Glauber dynamics of a lattice gas on the pyrochlore lattice

Every site of the pyrochlore lattice (each site has 6 neighbours) has a particle (●) or none (○). A configuration's weight has a factor 1/2 per bond with both ends occupied and 2 per particle. At rate 1 each site is redrawn given the rest. Bound the generator's least nonzero decay rate Δ, for all large periodic systems whose sides are multiples of 6 cells.

All bounds and ranges are rounded outwards (lower limits down, upper ones up). The percentage width comes from the printed bounds.

Dobrushin's bound. A one-site difference between two coupled copies heals at rate 1. It spreads to a neighbour no faster than its influence, the total variation by which it changes that neighbour's law. So Δ ≥ 1 − Σ influence. Throughout, outside neighbours are treated as independent, even if shared or adjacent, which only adds cases. A site's law, as one neighbour (the partner) changes, with one row for each value of its odds:
other neighbours | odds ●:○ without the partner | P(●) if the partner is ●, ○ | influence
●●●●● | 1:16 | 1/33, 1/17 | 16/561
●●●●○ | 1:8 | 1/17, 1/9 | 8/153
●●●○○ | 1:4 | 1/9, 1/5 | 4/45
●●○○○ | 1:2 | 1/5, 1/3 | 2/15
●○○○○ | 1:1 | 1/3, 1/2 | 1/6
○○○○○ | 2:1 | 1/2, 2/3 | 1/6
Here 1 − (6·1/6) is 0, so it fails.

Pairs. Minus the generator is a sum H of projectors hₓ = 1 − (conditional average over site x), which commute unless adjacent, so H² ≥ H + Σ{h,h′} over bonds. Also {h,h′} ≥ −c(h + h′), with c the two sites' maximal correlation given the rest. The largest distinct values:
their odds without each other | joint weights | c²
1:1, 1:1 | [[1,2], [2,2]] | 2²/(3·4·3·4) = 1/36
So the largest c equals the largest influence, and this gains nothing on Dobrushin.

The coefficient of h may depend on the other sites, which h leaves alone. An exact check shows {h,h′} + ah + a′h′ ≥ 0 with these a, listed by the site's odds without its partner, for partner ●, ○:
1:16 → 0.144, 0.025; 2:1 → 0.182, 0.144; 1:8 → 0.168, 0.045; 1:4 → 0.194, 0.075; 1:2 → 0.214, 0.11; 1:1 → 0.213, 0.137
Over its bonds, a site's a add up to 6·0.144 = 0.864 amid ●●●●●●; 0.025 + 5·0.168 = 0.865 amid ●●●●●○; 2·0.045 + 4·0.194 = 0.866 amid ●●●●○○; 3·0.075 + 3·0.214 = 0.867 amid ●●●○○○; 4·0.11 + 2·0.213 = 0.866 amid ●●○○○○; 0.182 + 5·0.137 = 0.867 amid ●○○○○○; 6·0.144 = 0.864 amid ○○○○○○. The largest possible sum is 0.867, so Δ ≥ 0.133.

Clusters. A semidefinite program shares the products in H² among the bonds and the connected sets of k sites, so that each set's Σb{h,h′} + Σah is ≥ 0 for every boundary. Then Δ ≥ 1 − Σa, summed over the sets that contain a site.
k | shapes | boundary cases | Δ ≥ (each a constant) | Δ ≥ (each a depends on the neighbours) | unknowns in the latter | seconds
2 | 1 | 21 | none | 0.137 | 12 | 0.07
3 | 2 | 161 | 0.499 | 0.527 | 57 | 0.6
4 | 3 | 881 | 0.666 | 0.678 | 125 | 21
Without the positive products of non-neighbours, k = 4 gives 0.678.

Upper bound. Δ ≤ ⟨H²⟩/⟨H⟩ for any test function. Take Σεₓuₓ, with u = 1, 0 on ●, ○ and ε having phases in multiples of π/3 whose differences have mean cosine −1/3 (averaging over the pattern's symmetric images gives every such bond that mean). With dₓ = hₓuₓ, the ratio is 1 + 2Σ_bonds Re(ε*ε′)⟨dd′⟩/Σ_sites |ε|²⟨d²⟩. Each average lies between its extremes over all boundary conditions of a surrounding patch:
patch | ⟨d²⟩ | ⟨dd′⟩ | Δ ≤
10 sites (0.04 s) | 0.17 to 0.232 | 0.0206 to 0.0375 | 0.823
14 sites (0.06 s) | 0.173 to 0.23 | 0.0214 to 0.0363 | 0.814
20 sites (1 s) | 0.178 to 0.222 | 0.0224 to 0.0344 | 0.799
Per cell, the last is 1 + (−8·0.0224)/(4·0.222). So 0.678 ≤ Δ ≤ 0.799, a width of 15% of the upper bound.